H₅⁴⁺ as an irregular cluster: a lower bound from the local energy, built term by term

An electron moves around these fixed nuclei, with positions (x, y, z) in bohr:
  1: charge 1 at (0, −0.2, 0.7)
  2: charge 1 at (−1.1, −0.1, 0.1)
  3: charge 1 at (−0.3, 0.8, −0.3)
  4: charge 1 at (0.2, −0.8, −0.5)
  5: charge 1 at (1.3, 0.3, 0.1)
E is the ground-state energy. In atomic units, without the constant repulsion between the nuclei, H = −∇²/2 + V, where V is the sum over the nuclei of −(charge)/(distance from the nucleus). Write Δ for ∇².
A variational calculation with many Gaussians gives E ≈ −3.5770 (computed). The task is to prove a lower bound without a basis set.

Terms that are alike share a coefficient, and are written as sums:
  Σ is over all the nuclei
  Σ_A is over nucleus 1
  Σ_B is over nucleus 2
  Σ_C is over nucleus 3
  Σ_D is over nucleus 4
  Σ_F is over nucleus 5
  Σ_K is over the pair (1, 2), 1.3 apart
  Σ_M is over the pair (1, 4), 1.4 apart
  Σ_N is over the pair (1, 3), 1.4 apart
  Σ_O is over the pair (1, 5), 1.5 apart
  Σ_P is over the pair (2, 4), 1.6 apart
  Σ_T is over the triple (1, 2, 3)
Inside a sum, a, b and d are the electron's distances from the first, second and third nucleus. So |∇a| = 1 and Δa = 2/a, and c = ∇a·∇b is the cosine of the angle between the directions to the two nuclei. Also r² = x² + y² + z².

The local energy of φ = exp(−S) is
  W = Hφ/φ = V + ΔS/2 − |∇S|²/2.
For any state ψ, integration by parts gives ⟨ψ|H − W|ψ⟩ = ∫|∇ψ − ψ∇φ/φ|²/2 ≥ 0, so E ≥ inf W (Barta's inequality). Here S must be finite inside the region. It may have cusps, but no kink across a surface, which would add a delta function to W. W is concave in the coefficients of S, so optimizing them is a convex problem with one constraint for each configuration, and only a few constraints are active. Adding a multiple of f to S changes W at the rate Δf/2 − ∇S·∇f. It can raise the best bound by at most its coefficient times the sum of these rates, weighted by the active constraints' Lagrange multipliers. Limits are for ε → 0⁺. Where W diverges, the constraint is that its leading coefficient is not negative, and the rates are those of that coefficient. The rates use the printed coefficients. Multipliers and optimized values are only computed. The multipliers add up to 1, apart from those where W diverges, and negligible ones are left out. “Proved” means that W ≥ the bound was verified for all configurations by interval arithmetic on boxes, with 1/r as a coordinate far away, and with each pole bounded through its coefficient. Proved bounds are rounded down, and the gaps and their percentages come from the bounds and E as printed.

Start with S = α Σ_A(a) + β Σ_B(a) + γ Σ_C(a) + δ Σ_D(a) + η Σ_F(a), a product of orbitals on all the nuclei. W's poles at the nuclei must not be negative, so α ≥ 1, β ≥ 1, γ ≥ 1, δ ≥ 1 and η ≥ 1. But far away all the ∇a are parallel, so |∇S|² tends to at least 25, and the best bound is only −25/2. S needs each cusp only near its own nucleus.

Each new term comes from a scan of simple ones, with additive constants sized from the variational calculation. Every candidate in turn is added, with all the coefficients roughly optimized, and one is picked by how close its bound comes to the computed E, with a penalty for a long formula. The other candidates shown are sampled afterwards, favouring those that gain, but leaving out any that beat it or nearly tie. Pairs of the candidates shown are tried too, though some may be skipped. A pair is kept only if it looks clearly better than those tried that include the term picked and have no tiny coefficient. The search also tries dropping a term that it added earlier, or changing any additive constant in it. These tries are reported only when they are adopted.

Round 1. About 370 candidates are tried for a term ζf, including these:
  f = Σ_D(1/(3 + a²)), Δf = Σ_D(8a²/(3 + a²)³ − 6/(3 + a²)²).
  f = ln(Σ(exp(−a))), for which, with m for the sum, ∇m = Σ((−exp(−a))∇a), Δm = Σ((1 − 2/a) exp(−a)) and Δf = Δm/m − |∇m|²/m².
  f = Σ_K((a − b)²/(a + b)²), Δf = Σ_K(4(a − b)/(a(a + b)²) − 4(a − b)/(b(a + b)²) + 4(1 − c)/(a + b)² − 4(a − b)²/(a(a + b)³) − 4(a − b)²/(b(a + b)³) + 12(1 + c)(a − b)²/(a + b)⁴).
  f = Σ_P(ln(a + b)), Δf = Σ_P(2/(a(a + b)) + 2/(b(a + b)) − 2(1 + c)/(a + b)²).
With all the coefficients optimized again:
  f | best ζ | bound
  Σ_D(1/(3 + a²)) | no gain (meaning under about 1% of what is left to gain)
  ln(Σ(exp(−a))) | −1.9 | −3.70
  Σ_K((a − b)²/(a + b)²) | −0.55 | −8.10
  Σ_P(ln(a + b)) | 0.54 | −10.14
Keep ln(Σ(exp(−a))), so that S = α Σ_A(a) + β Σ_B(a) + γ Σ_C(a) + δ Σ_D(a) + η Σ_F(a) + ζ ln(Σ(exp(−a))).
With ζ = −1.87, η = −0.008, δ = 0.07, γ = 0.09, β = 0.03 and α = 0.19, E ≥ −3.705 is proved, which leaves a gap of 0.13 to the computed E.
At the optimum, the active constraints are:
  (1) (0.15, 0.04, −0.22), 0.89 from nuclei 3 and 4: multiplier 0.41
  (2) (0.09, −0.37, 1.12), 0.46 from nucleus 1: multiplier 0.34
  (3) (−1.35, −0.11, 0.02), 0.26 from nucleus 2: multiplier 0.12
  (4) (−0.4, 0, −0.5), 0.83 from nucleus 3: multiplier 0.07
  (5) (−0.34, 1.07, −0.57), 0.38 from nucleus 3: multiplier 0.06

Round 2. About 310 candidates are tried for a term κf, including these:
  f = Σ_A(a²/(1 + a)), Δf = Σ_A(6/(1 + a) − 6a/(1 + a)² + 2a²/(1 + a)³).
  f = Σ_C(1/(3 + a²)), Δf = Σ_C(8a²/(3 + a²)³ − 6/(3 + a²)²).
  f = Σ_C(1/(1 + a²)), Δf = Σ_C(8a²/(1 + a²)³ − 6/(1 + a²)²).
  f = √(3 + r²), Δf = 3/√(3 + r²) − r²/((3 + r²)√(3 + r²)).
With all the coefficients optimized again:
  f | rates at (1), (2), (3), (4), (5) | weighted sum | best κ | bound
  Σ_A(a²/(1 + a)) | 0.47, 0.42, −1.0, −0.10, −1.2 | 0.14 | 0.19 | −3.684
  Σ_C(1/(3 + a²)) | −0.150, 0.144, 0.114, −0.123, −0.127 | −0.015 | −0.54 | −3.698
  Σ_C(1/(1 + a²)) | −0.38, 0.35, 0.43, −0.28, −0.71 | −0.047 | no gain
  √(3 + r²) | 0.75, −0.48, −0.64, 0.44, −0.55 | 0.065 | 1.0 | −3.645
Keep √(3 + r²), so that S = α Σ_A(a) + β Σ_B(a) + γ Σ_C(a) + δ Σ_D(a) + η Σ_F(a) + ζ ln(Σ(exp(−a))) + κ√(3 + r²).
With κ = 1.03, ζ = −2.1, η = −0.19, δ = −0.135, γ = −0.109, β = −0.124 and α = −0.013, E ≥ −3.647 is proved, which leaves a gap of 0.070.
At the optimum, the active constraints with the largest multipliers are:
  (1) (0.25, −0.11, 0.02), 0.73 from nucleus 1: multiplier 0.27
  (2) (0.24, −0.42, 1.12), 0.53 from nucleus 1: multiplier 0.21
  (3) (−0.32, −0.06, −0.06), 0.80 from nucleus 2: multiplier 0.21
  (4) (0.2, −0.7, 1.9), 1.3 from nucleus 1: multiplier 0.16

Round 3. About 310 candidates are tried for a term νf, including these:
  f = ln(Σ(a)), for which, with m for the sum, ∇m = Σ((1)∇a), Δm = Σ(2/a) and Δf = Δm/m − |∇m|²/m².
  f = ln(Σ_A(exp(−1.2a)) + Σ_B(exp(−1.2a)) + Σ_C(exp(−1.2a)) + Σ_D(exp(−1.2a)) + 0.5 Σ_F(exp(−1.2a))).
  f = Σ_O(ln(3 + (a − b)²)), Δf = Σ_O(4(a − b)/(a(3 + (a − b)²)) − 4(a − b)/(b(3 + (a − b)²)) + 4(1 − c)/(3 + (a − b)²) + 8(a − b)²(c − 1)/(3 + (a − b)²)²).
  f = Σ_M(1/(a + b)), Δf = Σ_M(−2/(a(a + b)²) − 2/(b(a + b)²) + 4(1 + c)/(a + b)³).
  f = Σ_M(a/(3 + b)), Δf = Σ_M(2/(a(3 + b)) − 2a/(b(3 + b)²) − 2c/(3 + b)² + 2a/(3 + b)³).
  f = Σ_P(ln(3 + (a − b)²)), Δf = Σ_P(4(a − b)/(a(3 + (a − b)²)) − 4(a − b)/(b(3 + (a − b)²)) + 4(1 − c)/(3 + (a − b)²) + 8(a − b)²(c − 1)/(3 + (a − b)²)²).
  f = Σ_T(1/(a + b + d)).
With all the coefficients optimized again:
  f | best ν | bound
  ln(Σ(a)) | 0.16 | −3.637
  ln(Σ_A(exp(−1.2a)) + Σ_B(exp(−1.2a)) + Σ_C(exp(−1.2a)) + Σ_D(exp(−1.2a)) + 0.5 Σ_F(exp(−1.2a))) | −0.39 | −3.633
  Σ_O(ln(3 + (a − b)²)) | 0.045 | −3.638
  Σ_M(1/(a + b)) | no gain
  Σ_M(a/(3 + b)) | no gain
  Σ_P(ln(3 + (a − b)²)) | 0.015 | −3.644
  Σ_T(1/(a + b + d)) | no gain
Keep ln(Σ_A(exp(−1.2a)) + Σ_B(exp(−1.2a)) + Σ_C(exp(−1.2a)) + Σ_D(exp(−1.2a)) + 0.5 Σ_F(exp(−1.2a))), so that S = α Σ_A(a) + β Σ_B(a) + γ Σ_C(a) + δ Σ_D(a) + η Σ_F(a) + ζ ln(Σ(exp(−a))) + κ√(3 + r²) + ν ln(Σ_A(exp(−1.2a)) + Σ_B(exp(−1.2a)) + Σ_C(exp(−1.2a)) + Σ_D(exp(−1.2a)) + 0.5 Σ_F(exp(−1.2a))).
With ν = −0.4, κ = 1, ζ = −1.48, η = −0.124, δ = −0.117, γ = −0.086, β = −0.077 and α = −0.005, E ≥ −3.636 is proved, which leaves a gap of 0.059.
At the optimum, the active constraints with the largest multipliers are:
  (1) (−0.24, −0.12, −0.01), 0.75 from nucleus 1: multiplier 0.32
  (2) (0.35, −0.15, 0.07), 0.72 from nucleus 1: multiplier 0.17
  (3) (0.2, −0.49, 1.14), 0.56 from nucleus 1: multiplier 0.16
  (4) (0.3, −0.8, 1.8), 1.3 from nucleus 1: multiplier 0.14

Round 4. About 300 candidates are tried for a term τf, including these:
  f = Σ_O((a − b)²), Δf = Σ_O(12 − 4a/b − 4b/a − 4c).
  f = ln(Σ(a)).
  f = (x³ − 3xy²)/(3 + r²)², Δf = −36x³/(3 + r²)³ + 108xy²/(3 + r²)³ + 24r²x³/(3 + r²)⁴ − 72r²xy²/(3 + r²)⁴.
  f = √(0.3 + r²), Δf = 3/√(0.3 + r²) − r²/((0.3 + r²)√(0.3 + r²)).
With all the coefficients optimized again:
  f | best τ | bound
  Σ_O((a − b)²) | 0.0040 | −3.633
  ln(Σ(a)) | 0.12 | −3.624
  (x³ − 3xy²)/(3 + r²)² | no gain
  √(0.3 + r²) | 0.046 | −3.625
Keep ln(Σ(a)), so that S = α Σ_A(a) + β Σ_B(a) + γ Σ_C(a) + δ Σ_D(a) + η Σ_F(a) + ζ ln(Σ(exp(−a))) + κ√(3 + r²) + ν ln(Σ_A(exp(−1.2a)) + Σ_B(exp(−1.2a)) + Σ_C(exp(−1.2a)) + Σ_D(exp(−1.2a)) + 0.5 Σ_F(exp(−1.2a))) + τ ln(Σ(a)).
With τ = 0.12, ν = −0.5, κ = 1.2, ζ = −1.42, η = −0.167, δ = −0.173, γ = −0.15, β = −0.134 and α = −0.07, E ≥ −3.626 is proved, which leaves a gap of 0.049.
At the optimum, the active constraints with the largest multipliers are:
  (1) (0.25, −0.66, 1.05), 0.63 from nucleus 1: multiplier 0.28
  (2) (−0.61, 0.23, −0.16), 0.65 from nucleus 2: multiplier 0.24
  (3) (0.57, −0.42, 0.26), 0.75 from nucleus 1: multiplier 0.19
  (4) (−0.3, −0.4, 0.1), 0.70 from nucleus 1: multiplier 0.13

Round 5. About 300 candidates are tried for a term ξf, including these:
  f = ln(Σ_A(exp(−2a)) + Σ_B(exp(−2a)) + Σ_C(exp(−2a)) + 1.5 Σ_D(exp(−2a)) + Σ_F(exp(−2a))).
  f = ln(0.5 Σ_A(exp(−2a)) + Σ_B(exp(−2a)) + Σ_C(exp(−2a)) + Σ_D(exp(−2a)) + Σ_F(exp(−2a))).
  f = Σ_N(ln(3 + ab)), Δf = Σ_N(2a/(b(3 + ab)) + 2b/(a(3 + ab)) + 2c/(3 + ab) − a²/(3 + ab)² − b²/(3 + ab)² − 2abc/(3 + ab)²).
  f = z/(1 + r²)², Δf = 24r²z/(1 + r²)⁴ − 20z/(1 + r²)³.
  f = Σ_M(ab/(0.3 + a + b)), Δf = Σ_M(2a/(b(0.3 + a + b)) + 2b/(a(0.3 + a + b)) + 2c/(0.3 + a + b) − 2a(2 + c)/(0.3 + a + b)² − 2b(2 + c)/(0.3 + a + b)² + 4ab(1 + c)/(0.3 + a + b)³).
  f = Σ_O(ab/(a + b)), Δf = Σ_O(2a/(b(a + b)) + 2b/(a(a + b)) + 2c/(a + b) − 2a(2 + c)/(a + b)² − 2b(2 + c)/(a + b)² + 4ab(1 + c)/(a + b)³).
  f = Σ_M(a/(3 + b)).
With all the coefficients optimized again:
  f | best ξ | bound
  ln(Σ_A(exp(−2a)) + Σ_B(exp(−2a)) + Σ_C(exp(−2a)) + 1.5 Σ_D(exp(−2a)) + Σ_F(exp(−2a))) | 0.10 | −3.616
  ln(0.5 Σ_A(exp(−2a)) + Σ_B(exp(−2a)) + Σ_C(exp(−2a)) + Σ_D(exp(−2a)) + Σ_F(exp(−2a))) | 0.096 | −3.615
  Σ_N(ln(3 + ab)) | 0.037 | −3.622
  z/(1 + r²)² | no gain
  Σ_M(ab/(0.3 + a + b)) | −0.059 | −3.620
  Σ_O(ab/(a + b)) | −0.046 | −3.621
  Σ_M(a/(3 + b)) | no gain
Keep ln(0.5 Σ_A(exp(−2a)) + Σ_B(exp(−2a)) + Σ_C(exp(−2a)) + Σ_D(exp(−2a)) + Σ_F(exp(−2a))), so that S = α Σ_A(a) + β Σ_B(a) + γ Σ_C(a) + δ Σ_D(a) + η Σ_F(a) + ζ ln(Σ(exp(−a))) + κ√(3 + r²) + ν ln(Σ_A(exp(−1.2a)) + Σ_B(exp(−1.2a)) + Σ_C(exp(−1.2a)) + Σ_D(exp(−1.2a)) + 0.5 Σ_F(exp(−1.2a))) + τ ln(Σ(a)) + ξ ln(0.5 Σ_A(exp(−2a)) + Σ_B(exp(−2a)) + Σ_C(exp(−2a)) + Σ_D(exp(−2a)) + Σ_F(exp(−2a))).
With ξ = 0.1, τ = 0.2, ν = −0.6, κ = 1.3, ζ = −1.72, η = −0.22, δ = −0.246, γ = −0.22, β = −0.194 and α = −0.158, E ≥ −3.617 is proved, which leaves a gap of 0.040.

In all, S = −0.158 Σ_A(a) − 0.194 Σ_B(a) − 0.22 Σ_C(a) − 0.246 Σ_D(a) − 0.22 Σ_F(a) − 1.72 ln(Σ(exp(−a))) + 1.3√(3 + r²) − 0.6 ln(Σ_A(exp(−1.2a)) + Σ_B(exp(−1.2a)) + Σ_C(exp(−1.2a)) + Σ_D(exp(−1.2a)) + 0.5 Σ_F(exp(−1.2a))) + 0.2 ln(Σ(a)) + 0.1 ln(0.5 Σ_A(exp(−2a)) + Σ_B(exp(−2a)) + Σ_C(exp(−2a)) + Σ_D(exp(−2a)) + Σ_F(exp(−2a)))
gives E ≥ −3.617. The gap is 1.1% of the binding energy, −E.